Exactly solvable pieces for the spin-3/2 Heisenberg model on the stacked honeycomb lattice, J = (1/2, 1)

Spins 3/2 sit on the infinite stacked honeycomb lattice (identical layers directly above each other). Its 3D cell has two sites (A1, A2), and A2(−1,0,0) is A2 shifted by (−1,0,0) cells. Each cell's five bonds form two symmetry classes:
class 1, J₁ = 1/2: A1–A2, A1–A2(−1,0,0), A1–A2(0,−1,0) (in a layer, making sheets)
class 2, J₂ = 1: A1–A1(0,0,1), A2–A2(0,0,1) (between layers, making chains)
H = Σ J Sᵢ·Sⱼ counts each bond once, with ħ = 1. Bound the ground-state energy per site, e.

Decimal bounds are rounded outwards (lower ones down, upper ones up). Gaps and percentages come from the printed numbers.

Let cₖ be the mean of ⟨S·S⟩ over class k. The classes have 3/2 and 1 bonds per site, so e = (3/4)c₁ + c₂. An operator inequality on a small piece, averaged over its symmetry copies, constrains c₁ and c₂ in any state. Minimizing e under such constraints gives a lower bound. A piece's sites are numbered as listed, and a sum of spins shares its letter with its quantum number.

Single bonds allow −15/4 ≤ c₁, c₂ ≤ 9/4, so e ≥ −105/16, with the optimum c = (−15/4, −15/4).

Stars.
(a) On the three-arm star {A1, A2, A1(0,0,1), A1(0,0,−1)}, K = S₂+S₃+S₄ and T = S₁+K give S₁·K = (1/2)T(T+1) − (1/2)K(K+1) − 15/8, with minimum −33/4 at (K, T) = (9/2, 3) (next −27/4 at (7/2, 2), then −21/4 at (5/2, 1)). Its bonds 1–2 (class 1) and 1–3, 1–4 (class 2) give c₁ + 2c₂ ≥ −33/4, which the last optimum's −45/4 violates.
(b) On the four-arm star {A1, A2, A1(0,0,1), A1(0,0,−1), A2(−1,0,0)}, K = S₂+S₃+S₄+S₅ and T = S₁+K give S₁·K = (1/2)T(T+1) − (1/2)K(K+1) − 15/8, with minimum −21/2 at (K, T) = (6, 9/2) (next −9 at (5, 7/2), then −15/2 at (4, 5/2)). Its bonds 1–2, 1–5 (class 1) and 1–3, 1–4 (class 2) give 2c₁ + 2c₂ ≥ −21/2, which the last optimum's −15 violates.
By (a) and (b), e = (1/4)(c₁ + 2c₂) + (1/4)(2c₁ + 2c₂) ≥ −33/16 − 21/8 = −75/16, now at c = (−9/4, −3).

Complete multipartite pieces.
(c) On the square {A1, A2(0,0,1), A2, A1(0,0,1)} (opposite corners first), K = S₁+S₂, L = S₃+S₄ and T = K+L give K·L = (1/2)T(T+1) − (1/2)L(L+1) − (1/2)K(K+1), with minimum −12 at (K, L, T) = (3, 3, 0) (next −11 at (3, 3, 1)). Its bonds 1–3, 2–4 (class 1) and 1–4, 2–3 (class 2) give 2c₁ + 2c₂ ≥ −12, which the last optimum's −21/2 satisfies.
They gain nothing, as c = (−9/4, −3) still satisfies the one inequality kept for these pieces.

Trial states give upper bounds.
Put A2 down and A1 up, reversing with each step along the third axis. Then 3 of 3 and 2 of 2 bonds are antiparallel, so c = (−9/4, −9/4) and e ≤ −63/16 = −3.9375.
On each antiparallel bond, with i up and j down, now apply exp(−2iθ SˣᵢSʸⱼ), and write s = sin θ, u = cos θ. These gates commute, and a partner of spin S shortens a site's mean spin by u^(2S). Summing 2S over a site's partners gives m = 15. With g = uᵐ⁻¹, a gated bond's ⟨S·S⟩ is multiplied by gᵢgⱼ + s(gᵢ + gⱼ):
  c₁ = −(9/4)u²⁸ − (9/2)su¹⁴
  c₂ = −(9/4)u²⁸ − (9/2)su¹⁴
At s = 0.07, c ≈ (−2.4048, −2.4048) and e ≤ −4.2084.

Each row keeps the pieces above it, except in the last column. Gaps run from the exact fractions above to the −4.2084 of the gated state, relative to its magnitude.
pieces added | inequalities kept for these pieces (the strongest for each left side) | e ≥ | gap | e ≥ from these and single bonds
single bonds | 4 | −6.5625 | 56% | −6.5625
stars | 7 | −4.6875 | 11% | −4.6875
complete multipartite pieces | 1 | −4.6875 | 11% | −5.4375
The last column also rests on:
  for complete multipartite pieces, e = (1/4)c₂ + (3/8)(2c₁ + 2c₂) ≥ −15/16 − 9/2 = −87/16
Of the inequalities kept in all rows together, five aren't printed above, as no bound in the table needs them.

So −4.6875 ≤ e ≤ −4.2084. The gated state leaves slack 1.0356 in (a) and 0.8808 in (b). Multiplied by 1/4 and 1/4, that is 54% and 46% of the gap of 0.4791. With e ≤ −4.2084, the inequalities above force c₁ ≤ −0.611; c₂ ≤ −1.395.

Varying J₁ alone also uses:
  2c₂ ≥ −6, from equal weights on the two-arm star {A1, A1(0,0,1), A1(0,0,−1)}
  3c₁ + c₂ ≥ −21/2, from equal weights on the four-arm star {A1, A2, A1(0,0,1), A2(−1,0,0), A2(0,−1,0)}
  3c₁ + 2c₂ ≥ −51/4, from equal weights on the five-arm star {A1, A2, A1(0,0,1), A1(0,0,−1), A2(−1,0,0), A2(0,−1,0)}
The bound is then a broken line:
J₁ | optimal c | e ≥
0 to 1 | (−9/4, −3) | −3 − (27/8)J₁
1 to 2 | (−11/4, −9/4) | −9/4 − (33/8)J₁